Stretching zero-point energy of (Z)-acetaldoxime

Consider the 8 bonds of (Z)-acetaldoxime (SMILES C/C=N\O), with the dihedral C–N–O–H near 180°, leaving out all other motion: 1 is C–C (1.498 Å, a = 1.79 Å⁻¹); 2 is C–N (1.277 Å, a = 2.07 Å⁻¹); 3 is N–O (1.390 Å, a = 2.21 Å⁻¹); 4 is C–H (1.098 Å, a = 1.92 Å⁻¹); 5 is C–H (1.096 Å, a = 1.91 Å⁻¹); 6 and 7 are C–H (1.103 Å, a = 1.94 Å⁻¹); 8 is O–H (0.966 Å, a = 2.35 Å⁻¹). With Δrᵢ a bond's extension and aᵢ its Morse parameter, let xᵢ = aᵢΔrᵢ ∈ ℝ, pᵢ = −i∂/∂xᵢ and yᵢ = 1 − exp(−xᵢ). Wilson's kinetic matrix and B3LYP/def2-SVP force constants, rounded and without couplings under 0.4%, give symmetric matrices g and f. In cm⁻¹, H = p·gp + y·fy, with

p·gp = 9p₁² + 11.2p₂² + 11p₃² + 66.8p₄² + 66.1p₅² + 68.2(p₆² + p₇²) + 98.2p₈² − 6.4p₁p₂ − 4.6p₁p₄ − 3.5p₁p₅ − 3.4(p₁p₆ + p₁p₇ + p₅p₆ + p₅p₇) − 4.3p₂p₃ − 4.4p₂p₄ − 2.4p₃p₈ − 3p₆p₇,
y·fy = 37600y₁² + 65900y₂² + 26300y₃² + 37300y₄² + 38000y₅² + 34900(y₆² + y₇²) + 37500y₈² + 5700y₁y₂ + 750y₁y₃ + 1200y₁y₄ + 520y₁y₅ + 1400(y₁y₆ + y₁y₇) − 320y₁y₈ + 7900y₂y₃ + 2700y₂y₄ − 1000y₂y₅ − 630y₃y₄ + 270y₃y₅ + 490y₆y₇.

Bound its lowest eigenvalue E. All claims are about this model, not about experiment.

Bounds, including any figure marked "at least", are rounded outwards (lower ones down, upper ones up); within lower bounds, ε and d·η/2 are rounded up, and the bonds' energies down. The percentages below come from the printed numbers.

Uncoupled, each bond would be a Morse oscillator with energy √(gᵢᵢfᵢᵢ) − gᵢᵢ/4, in all 579.472 + 856.316 + 535.116 + 1561.793 + 1568.341 + 2·1525.733 + 1894.434 = 10046.938. Since |2gᵢⱼpᵢpⱼ| ≤ ε(gᵢᵢpᵢ² + gⱼⱼpⱼ²) for ε = |gᵢⱼ|/√(gᵢᵢgⱼⱼ), and likewise for f, paying for the cross terms leaves the shares (0.377, 0.406, 0.769, 0.825, 0.876, 0.883, 0.883, 0.963) of the gᵢᵢ and (0.861, 0.809, 0.877, 0.944, 0.978, 0.972, 0.972, 0.995) of the fᵢᵢ. So E ≥ 330.57 + 491.23 + 439.59 + 1379.23 + 1452.46 + 2·1414.22 + 1854.79 = 8776.31, and with one quantum in bond 1 the next level is at least 9432.38.

Completing a square with any vector field F(x) gives p·gp ≥ div F − F·g⁻¹F. Take F = N(y − η) for a matrix N with diagonal d, so that div F = Σdᵢ(1 − yᵢ), and put η = f⁻¹d/2. What remains is a quadratic form, and

E ≥ tr N − d·η/2 whenever f − Nᵀg⁻¹N ⪰ 0.

For N = diag(350.9, 633, 463.1, 1470.1, 1494.4, 1470.4, 1470.4, 1896.4) that matrix has the pivots 21800, 22100, 5630, 2900, 3340, 1980, 612, 0.511, and E ≥ 9248.7 − 87.47. The choice N = √(gf) makes the matrix vanish. Its trace is half the sum of the harmonic frequencies 1021.6, 1090.4, 1741.3, 3036.9, 3108.3, 3156.8, 3193.8, 3838.2, which before their rounding is at least 10093.68. It has d = (560.27, 840.86, 528.88, 1576.50, 1584.21, 1542.02, 1542.02, 1918.92) and η = (0.00577, 0.00530, 0.00932, 0.0209, 0.0208, 0.0218, 0.0218, 0.0256), whose unrounded values give d·η/2 ≤ 97.54.

From above, take the product of exp(−bᵢ(1 − mᵢ)xᵢ + bᵢyᵢ), with b = (64.64, 76.71, 48.9, 23.63, 23.98, 22.62, 22.62, 19.54) and means ⟨y⟩ = m = (0.00605, 0.00542, 0.00947, 0.0209, 0.0208, 0.0218, 0.0218, 0.0256). Its energy is 4975.48 (kinetic) + 4975.52 (variances) + 97.68 (m·fm). Ritz's method multiplies it by polynomials in y. Each distance below is to the best opposite bound, 9996.14 or 9996.32, relative to the anharmonic correction 97.54.

method | bound | distance | time
N diagonal | ≥ 9161.23 | 856% | 40 ms
N on bonds that meet (30 entries) | ≥ 9964.4 | 33% | 80 ms
N full (64 entries) | ≥ 9996.14 | 0.18% | 40 ms
degree 0 (1 function) | ≤ 10048.7 | 54% | 50 ms
degree 2 (45 functions) | ≤ 9998.5 | 2.4% | 60 ms
degree 4 (495 functions) | ≤ 9996.41 | 0.28% | 100 ms
degree 6 (3003 functions) | ≤ 9996.32 | 0.18% | 300 ms

Temple's inequality cannot start, since 9432.38 is 564 below the trial energy. So 9996.14 ≤ E ≤ 9996.32 for (Z)-acetaldoxime, and the uncoupled value is too high by at least 50.

Forcing some entries of N to zero, and maximizing its trace again, shows what the 5 kinds of pair with the largest |NᵢⱼNⱼᵢ| are worth; the loss is the fall in the lower bound. Couplings are relative to the geometric mean of the diagonal, and the correlation of the y's is the Ritz state's.

pairs | bonds | in g | in f | correlation | loss
(1,2) | C–C, C–N | −0.319 | 0.057 | −0.190 | 190
(1,4) | C–C, C–H | −0.094 | 0.016 | −0.050 | 71
(2,4) | C–N, C–H | −0.080 | 0.027 | −0.052 | 50
(2,3) | C–N, N–O | −0.194 | 0.095 | −0.141 | 63
(1,5) | C–C, C–H | −0.072 | 0.007 | −0.037 | 47

For other masses, recalculate the full N, and the Ritz value at degree 6 with b and m adapted to the new g. A deuteron on bond 4 makes g₄₄ = 35.99 and 9580.04 ≤ E ≤ 9580.24. A deuteron on bond 5 makes g₅₅ = 35.61 and 9580.91 ≤ E ≤ 9581.10. A deuteron on bond 6 makes g₆₆ = 36.75 and 9592.39 ≤ E ≤ 9592.57. A deuteron on bond 8 makes g₈₈ = 52.05 and 9485.59 ≤ E ≤ 9485.77. In this model deuterium therefore prefers bond 8 (O–H), by at least 94 cm⁻¹.

Gaps and ratios use the printed bounds unless stated. Intermediate decimals and uncertified values are each rounded from full precision. The final lower bound is that of the full N, kept to eight decimals.